Three different atoms in a one-dimensional trap

Atoms A, B and C of masses 1, 4 and 4 move on a continuous line, each in a harmonic trap with ħ = ω = 1. Pairs repel by gδ(x − x′), with g(AB) = 0, g(AC) = 10 and g(BC) = 1. E is the third level of odd parity of the internal motion, without the centre of mass's ½.

Bounds are rounded outwards (lower ones down, upper ones up). Gaps come from the printed numbers.

In mass-scaled coordinates this is a plane oscillator, where a pair of reduced mass μ makes a δ line of strength γ = g√μ: 10√(4/5) = 8.9443 for AC and 1√2 = 1.4142 for BC. Each ordering fills a wedge of angle φ, with cos²φ = (4/5) × (4/5)/1² = 16/25 (36.87°) for BAC, cos²φ = (4/5) × 2/4² = 1/10 (71.57°) for ABC and cos²φ = (4/5) × 2/4² = 1/10 (71.57°) for ACB. Free levels are 2, 2, 4, 4, 4, 4, 6, 6, …, and hard cores on all three pairs give 3 + 180°/71.57° in ABC, so 4 ≤ E ≤ 5.516.

Weinstein weakens each line by letting it act on only n Hermite modes. With G their free resolvent, each negative eigenvalue of 1/γ + G(ε) is a level lifted above ε. One mode for each line lifts this level by less than 0.01.

Rayleigh–Ritz with polynomials in each wedge's polar coordinates gives upper bounds. Gaps are relative to the shift from 4, about 0.106.
n | trial functions | lower | upper | gap | time
1 | hard cores | 4.00 | 5.52 | 1434% | 90 ms
2 | 18 | 4.10 | 4.27 | 160% | 80 ms
4 | 60 | 4.10635 | 4.10647 | 0.11% | 70 ms
8 | 126 | 4.1063767 | 4.1063799 | 0.0030% | 0.12 s
16 | 270 | 4.10637929 | 4.10637973 | 0.00042% | 0.19 s
So 4.10637929 ≤ E ≤ 4.10637973. Eight modes give 4.000 without AC (whose trial ⟨V⟩ is 0.009) and 4.000 without BC (whose trial ⟨V⟩ is 0.073).

The same methods enclose the other low levels of this symmetry.
level | free | bounds (lower at n = 8) | all cores hard
lowest | 2 | [2.381715, 2.381741] | 1 + 180°/71.57° ≈ 3.515 in ABC
second | 2 | [3.065677, 3.065705] | 1 + 180°/71.57° ≈ 3.515 in ACB
fourth | 4 | [4.344797, 4.344865] | 3 + 180°/71.57° ≈ 5.515 in ACB
fifth | 4 | [5.014447, 5.014546] | 1 + 180°/36.87° ≈ 5.882 in BAC
sixth | 4 | [5.195302, 5.195306] | 1 + 360°/71.57° ≈ 6.030 in ABC

Scaling all couplings:
g(AC), g(BC) | lower at n = 16 | upper
1, 0.1 | 4.0128135 | 4.0128136
5, 0.5 | 4.0594782 | 4.0594784
20, 2 | 4.1684446 | 4.1684456
100, 10 | 4.2783418 | 4.2783430